Moment hierarchy for the spin-1 Heisenberg model on a modulated simple cubic lattice, J = (1, 0.5, 0.2)

Spins 1 sit on an infinite simple cubic lattice with a periodic pattern of couplings. Its 3D cell has eight sites (A1 to A8), and A3(0,0,−1) is A3 shifted by (0,0,−1) cells. Each cell's 24 bonds form three symmetry classes:
class 1, J₁ = 1: A1–A3(0,0,−1), A1–A4, A2–A5, A2–A7, A3–A8, A4–A8(0,0,−1), A5–A6, A6–A7 (making squares)
class 2, J₂ = 0.5: A1–A3, A1–A4(0,1,0), A2–A5(0,1,0), A2–A7(0,0,−1), A3–A8(0,1,0), A4–A8, A5–A6(0,0,−1), A6–A7(0,−1,0) (making squares)
class 3, J₃ = 0.2: A1–A2, A1–A6(1,0,0), A2–A8(−1,1,−1), A3–A5(1,0,1), A3–A7, A4–A5, A4–A7(1,−1,0), A6–A8 (making chains)
H = Σ J Sᵢ·Sⱼ counts each bond once, with ħ = 1. Bound the ground-state energy per site, e.

Bounds and proved ranges are rounded outwards (lower ends down, upper ends up), and a tiny safety margin can shift even round values. Gaps and percentages come from the printed numbers.

Let c₁, c₂, c₃ be the means of ⟨S·S⟩ over each class. Then e = c₁ + 0.5 c₂ + 0.2 c₃. Squares give a first bound. Their four-spin terms cancel by S×S = iS, and an unbonded pair is given its extreme S·S.
Let S be A1's spin, and L₁ the sum over A3(0,0,−1), A4, L₂ the sum over A3, A4(0,1,0) and L₃ the sum over A2, A6(1,0,0). For U = −4.08 S − L₁ − 0.47 L₂ − 0.18 L₃ + iS×(L₁ + 0.47 L₂ + 0.18 L₃) and V = 4.08 + S·(L₁ + 0.47 L₂ + 0.18 L₃),
  0 ≤ U†·U + V² = 49.9392 + 21.48 S·L₁ + 10.8429 S·L₂ + 4.3092 S·L₃ + 3L₁² + 2.82 L₁·L₂ + 1.08 L₁·L₃ + 0.6627 L₂² + 0.5076 L₂·L₃ + 0.0972 L₃².
On average S·L₁ = 2c₁, S·L₂ = 2c₂, S·L₃ = 2c₃, L₁² ≤ 6, L₁·L₂ ≤ 4, L₁·L₃ ≤ 4, L₂² ≤ 6, L₂·L₃ ≤ 4 and L₃² ≤ 6, so 42.96 c₁ + 21.6858 c₂ + 8.6184 c₃ ≥ −90.129.
Multiplying by 0.02306 gives e ≥ −2.07838 + R, with the remainder R = 0.00935 c₁ − 0.00008 c₂ + 0.00126 c₃ (rounded away from zero). Since c₁ ≥ −2, c₂ ≤ 1 and c₃ ≥ −2, R ≥ −0.0213. So e ≥ −2.0997.

Any state bounds e from above. These repeat a unit along the given cell vectors, perhaps with commuting or disjoint gates on top, so that interval arithmetic can evaluate them on the infinite lattice.
optimized unit | repeated by | e ≤
eight unentangled spins | (1,0,0) (0,1,0) (0,0,1) | −1.7 + 10⁻⁶
eight spins with 24 commuting gates exp(−iθSᶻSᶻ), one a bond, in local axes | (1,0,0) (0,1,0) (0,0,1) | −1.9041
two 8-site clusters | (1,0,0) (1,−1,2) (0,1,0) | −1.8948
two 8-site clusters joined by four 3-site and two 2-site gates | (1,0,0) (1,−1,2) (0,1,0) | −1.9188

The matrix ⟨P†Q⟩ over any list of operators is positive semidefinite in every state. A ground state averaged over symmetries keeps its energy, so entries can be equated under translations and 16 point operations, and many vanish or coincide by spin symmetries and time reversal. Optimizing over the remaining entries, or moments, is a semidefinite program, whose dual certificate is verified in interval arithmetic. The list is centred on A1, with 1 included, and reach is the sum of an operator's sites' distances from the centre, in bonds. For example, with A1, A4, A3 as sites 0 to 2, the matrix's real part, summed over components, includes
P \ Q | S₀ | S₁ | S₂ | iS₀×S₁ | iS₀×S₂
S₀ | 2 | c₁ | c₂ | −c₁ | −c₂
S₁ | c₁ | 2 | ⟨S₁·S₂⟩ | c₁ | 0
S₂ | c₂ | ⟨S₁·S₂⟩ | 2 | 0 | c₂
iS₀×S₁ | −c₁ | c₁ | 0 | 4 − c₁ − ⟨(S₀·S₁)²⟩ | 2⟨S₁·S₂⟩ − Re⟨(S₀·S₁)(S₀·S₂)⟩
iS₀×S₂ | −c₂ | 0 | c₂ | 2⟨S₁·S₂⟩ − Re⟨(S₀·S₁)(S₀·S₂)⟩ | 4 − c₂ − ⟨(S₀·S₂)²⟩

rung | operators added (how many) | moments | e ≥ | relative gap to −1.9188 | uncertified c₁, c₂, c₃ | seconds
1 | Sᵢ to reach 1 (7) | 11 | −3.4001 | 77% | −2.00, −2.00, −2.00 | <0.1
2 | Sᵢ to reach 2 (25) | 48 | −3.4001 | 77% | −2.00, −2.00, −2.00 | <0.1
3 | Sᵢ·Sⱼ on bonds to reach 3 (36) | 200 | −3.4001 | 77% | −2.00, −2.00, −2.00 | <0.1
4 | Sᵢ×Sⱼ on bonds to reach 1 (6) | 200 | −2.0671 | 7.7% | −1.32, −1.11, −0.98 | <0.1
5 | rank-2 SᵢSⱼ on bonds to reach 1 (6) | 200 | −2.0671 | 7.7% | −1.32, −1.11, −0.98 | <0.1
6 | products of spins two steps apart to reach 2 (99) | 971 | −2.0036 | 4.4% | −1.30, −1.05, −0.89 | 0.5
7 | three-spin products to reach 2 (60) | 1118 | −1.9995 | 4.2% | −1.30, −1.04, −0.90 | 0.9
8 | Sᵢ to reach 4 (129); Sᵢ×Sⱼ on bonds to reach 3 (36); rank-2 SᵢSⱼ on bonds to reach 3 (36) | 3886 | −1.9685 | 2.6% | −1.28, −1.03, −0.88 | 17
Rank 2 is the symmetric traceless part of the tensor product, and pairs two steps apart get all three products. Three-spin products live on connected triples, as Sᵢ(Sⱼ·Sₖ) and Sᵢ·(Sⱼ×Sₖ). The levels of a two-arm star require 2c₃ ≥ −3, but rungs 1, 2 and 3 have −4.00, −4.00 and −4.00. Rung 4 has −1.96.

Starting from rung 7's −1.9995, each group of operators is either dropped or extended by one shell, and the extensions' gains were used to choose rung 8:
operators | e ≥ if dropped | next reach (how many) | moments | e ≥ if extended
Sᵢ | −2.0629 | 3 (63) | 1859 | −1.9802
Sᵢ·Sⱼ on bonds | −2.0048 | 5 (114) | 2160 | −1.9990
Sᵢ×Sⱼ on bonds | −2.0225 | 3 (36) | 1832 | −1.9816
rank-2 SᵢSⱼ on bonds | −1.9995 | 3 (36) | 1832 | −1.9995
products of spins two steps apart | −2.0512 | not run | – | –
three-spin products | −2.0036 | not run | – | –
Dropping Sᵢ costs most, 0.0634 or 79% of that rung's gap. Of the extensions that were run, that of Sᵢ gains most, 0.0193 or 24% of that rung's gap. Adding Sᵢ×Sⱼ on bonds gained 1.333 at first, but only 0.023 of that is lost by dropping them now.

Rung 8 raises the −2.0997 worked out above to −1.9685, with a separate certificate that isn't printed. So −1.9685 ≤ e ≤ −1.9188, which is 0.2188 to 0.2685 below the unentangled state's −1.7. Quantum Monte Carlo on 1152 sites at temperature 1/20 gives an uncertified −1.9427 ± 0.0006, 52% of the way from the lower bound to the upper. Minimizing and maximizing a mean under rung 7 and e ≤ −1.9188 bounds it too.
symmetry-averaged mean | rung 8, uncertified | best trial state | proved range
c₁ | −1.279 | −1.266 | −1.421 to −1.100
c₂ | −1.025 | −0.977 | −1.263 to −0.712
c₃ | −0.883 | −0.825 | −1.167 to −0.319
S·S on A1–A5 (2 steps) | 0.835 | not run | 0.280 to 0.996
S·S on A1–A7 (2 steps) | 0.829 | not run | 0.283 to 0.990
S·S on A1–A6 (3 steps) | −0.836 | not run | −1.162 to −0.157
S·S on A1–A6(0,1,0) (3 steps) | −0.832 | not run | not run
S·S on A1–A1(1,0,0) (4 steps) | 0.826 | not run | not run

At other values of J₃, rung 7 and a state with commuting gates, its repeating unit and angles chosen afresh for each row, give these bounds, beside the rung's uncertified means:
J₃ | e ≥ | e ≤ | relative gap | c₁ | c₂ | c₃ | S·S on A1–A5
−0.4 | −2.1714 | −2.0776 | 4.5% | −1.28 | −1.07 | 0.89 | −0.93
−0.2 | −1.9989 | −1.8989 | 5.3% | −1.30 | −1.06 | 0.83 | −0.87
0 | −1.8565 | −1.7253 | 7.6% | −1.34 | −1.03 | 0.00 | 0.00
0.4 | −2.1913 | −2.0974 | 4.5% | −1.26 | −1.05 | −1.01 | 0.91
0.6 | −2.4006 | −2.3020 | 4.3% | −1.23 | −1.04 | −1.08 | 0.94
1 | −2.8521 | −2.7360 | 4.2% | −1.17 | −1.02 | −1.17 | 0.95